The saturation field of a Heisenberg magnet on a graph of five sites and five bonds

Site i has spin sᵢ and spin vector Sᵢ (ħ = 1). When −BΣᵢ Sᵢᶻ is added, the fully polarized state is a ground state exactly when B ≥ B*. Enclose B* for
  (a) H = 3S₁·S₂ + 2S₁·S₃ + 2S₂·S₃ + 2S₃·S₄ + 3S₄·S₅, with all spins 1/2
  (b) H = 2S₁·S₂ + 2S₁·S₃ + 2S₂·S₃ + S₃·S₄ + 2S₄·S₅, with all spins 1/2
  (c) H = 3S₁·S₂ + S₁·S₃ + 3S₂·S₃ + 2S₃·S₄ + S₄·S₅, with all spins 1/2
  (d) H = S₁·S₂ + 2S₁·S₃ + 2S₂·S₃ + S₃·S₄ + S₄·S₅, with all spins 1/2

Bounds are rounded outwards (lower ones down, upper ones up). Percentages come from the rounded numbers as printed.

(a) Put nᵢ = sᵢ − Sᵢᶻ ≥ 0 and let J be the couplings. Counted from the polarized state, the energy is Σ Jnᵢnⱼ + Σ (B − Σⱼ Jsⱼ)nᵢ plus the transverse exchange. With |A|² = A†A, that exchange is the cross part of W/2, where
  W = (3/2)|S₄⁺ + 2S₅⁺|² + (1/10)|4S₃⁺ + 5S₄⁺|² + (1/4)|4S₁⁺ + 3S₂⁺ + 2S₃⁺|² + (1/40)|5S₂⁺ + 4S₃⁺|² + (9/8)|S₂⁺|².
The rest of W is Σ κᵢSᵢ⁻Sᵢ⁺, and Sᵢ⁻Sᵢ⁺ = nᵢ(2sᵢ + 1 − nᵢ) ≤ 2sᵢnᵢ. Both W and Σ Jnᵢnⱼ are nonnegative and can be dropped. So no number of flips lowers the energy once B ≥ Σⱼ Jsⱼ + κᵢsᵢ at every site:
site | Σⱼ Jsⱼ | κᵢ | field
1 | 5/2 | 4 | 9/2
2 | 5/2 | 9/4 + 5/8 + 9/8 = 4 | 9/2
3 | 3 | 8/5 + 1 + 2/5 = 3 | 9/2
4 | 5/2 | 3/2 + 5/2 = 4 | 9/2
5 | 3/2 | 6 | 9/2
So B* ≤ 9/2.

One magnon, made by Σ uᵢSᵢ⁻, lowers the energy if B < Σ Jsᵢsⱼ(uᵢ − uⱼ)²/Σ sᵢuᵢ². With u = (−2, −2, 7, −6, 3),
  B* ≥ [(7/4)·9² + (1/2)·13²]/[2² + (1/2)·7² + (1/2)·6² + (1/2)·3²] = 905/204 ≥ 4.4362.

Hence 4.4362 ≤ B* ≤ 4.5, a gap of 1.4% of the lower bound. Numerically (uncertified) B* ≈ 4.4365, so the upper bound has over 99% of the slack.

(b) Now
  W = (1/5)|2S₄⁺ + 5S₅⁺|² + (1/80)|5S₃⁺ + 16S₄⁺|² + (1/3)|3S₁⁺ + 2S₂⁺ + 2S₃⁺|² + (1/15)|5S₂⁺ + 2S₃⁺|² + (7/80)|S₃⁺|².
It is enough that B reach these fields:
site | Σⱼ Jsⱼ | κᵢ | field
1 | 2 | 3 | 7/2
2 | 2 | 4/3 + 5/3 = 3 | 7/2
3 | 5/2 | 5/16 + 4/3 + 4/15 + 7/80 = 2 | 7/2
4 | 3/2 | 4/5 + 16/5 = 4 | 7/2
5 | 1 | 5 | 7/2
So B* ≤ 7/2.

With u = (−2, −2, 5, −2, 1),
  B* ≥ [(5/4)·7² + (1/2)·3²]/[(3/2)·2² + (1/2)·5² + (1/2)·1²] = 263/76 ≥ 3.4605.

Hence 3.4605 ≤ B* ≤ 3.5, a gap of 1.1% of the lower bound. Numerically B* ≈ 3.4696, so the upper bound has 77% of the slack.

(c) Now
  W = (1/9)|S₄⁺ + 9S₅⁺|² + (2/279)|9S₃⁺ + 31S₄⁺|² + (1/4)|3S₁⁺ + 4S₂⁺ + 3S₃⁺|² + (5/12)|3S₁⁺ − S₃⁺|² + (70/93)|S₃⁺|².
It is enough that B reach these fields:
site | Σⱼ Jsⱼ | κᵢ | field
1 | 2 | 9/4 + 15/4 = 6 | 5
2 | 3 | 4 | 5
3 | 3 | 18/31 + 9/4 + 5/12 + 70/93 = 4 | 5
4 | 3/2 | 1/9 + 62/9 = 7 | 5
5 | 1/2 | 9 | 5
So B* ≤ 5.

With u = (−2, 5, −4, 1, 0),
  B* ≥ [(3/4)·7² + (1/4)·2² + (3/4)·9² + (1/2)·5² + (1/4)·1²]/[(1/2)·2² + (1/2)·5² + (1/2)·4² + (1/2)·1²] = 445/92 ≥ 4.8369.

Hence 4.8369 ≤ B* ≤ 5, a gap of 3.4% of the lower bound. Numerically B* ≈ 4.8439, so the upper bound has 96% of the slack.

(d) Now
  W = (1/6)|S₄⁺ + 6S₅⁺|² + (1/174)|6S₃⁺ + 29S₄⁺|² + (1/4)|4S₁⁺ + S₂⁺ + 2S₃⁺|² + (3/20)|5S₂⁺ + 2S₃⁺|² + (28/145)|S₃⁺|².
It is enough that B reach these fields:
site | Σⱼ Jsⱼ | κᵢ | field
1 | 3/2 | 4 | 7/2
2 | 3/2 | 1/4 + 15/4 = 4 | 7/2
3 | 5/2 | 6/29 + 1 + 3/5 + 28/145 = 2 | 7/2
4 | 1 | 1/6 + 29/6 = 5 | 7/2
5 | 1/2 | 6 | 7/2
So B* ≤ 7/2.

With u = (−2, −2, 5, −1, 0),
  B* ≥ [7² + (1/4)·6² + (1/4)·1²]/[2² + (1/2)·5² + (1/2)·1²] = 233/68 ≥ 3.4264.

Hence 3.4264 ≤ B* ≤ 3.5, a gap of 2.1% of the lower bound. Numerically B* ≈ 3.4298, so the upper bound has 95% of the slack.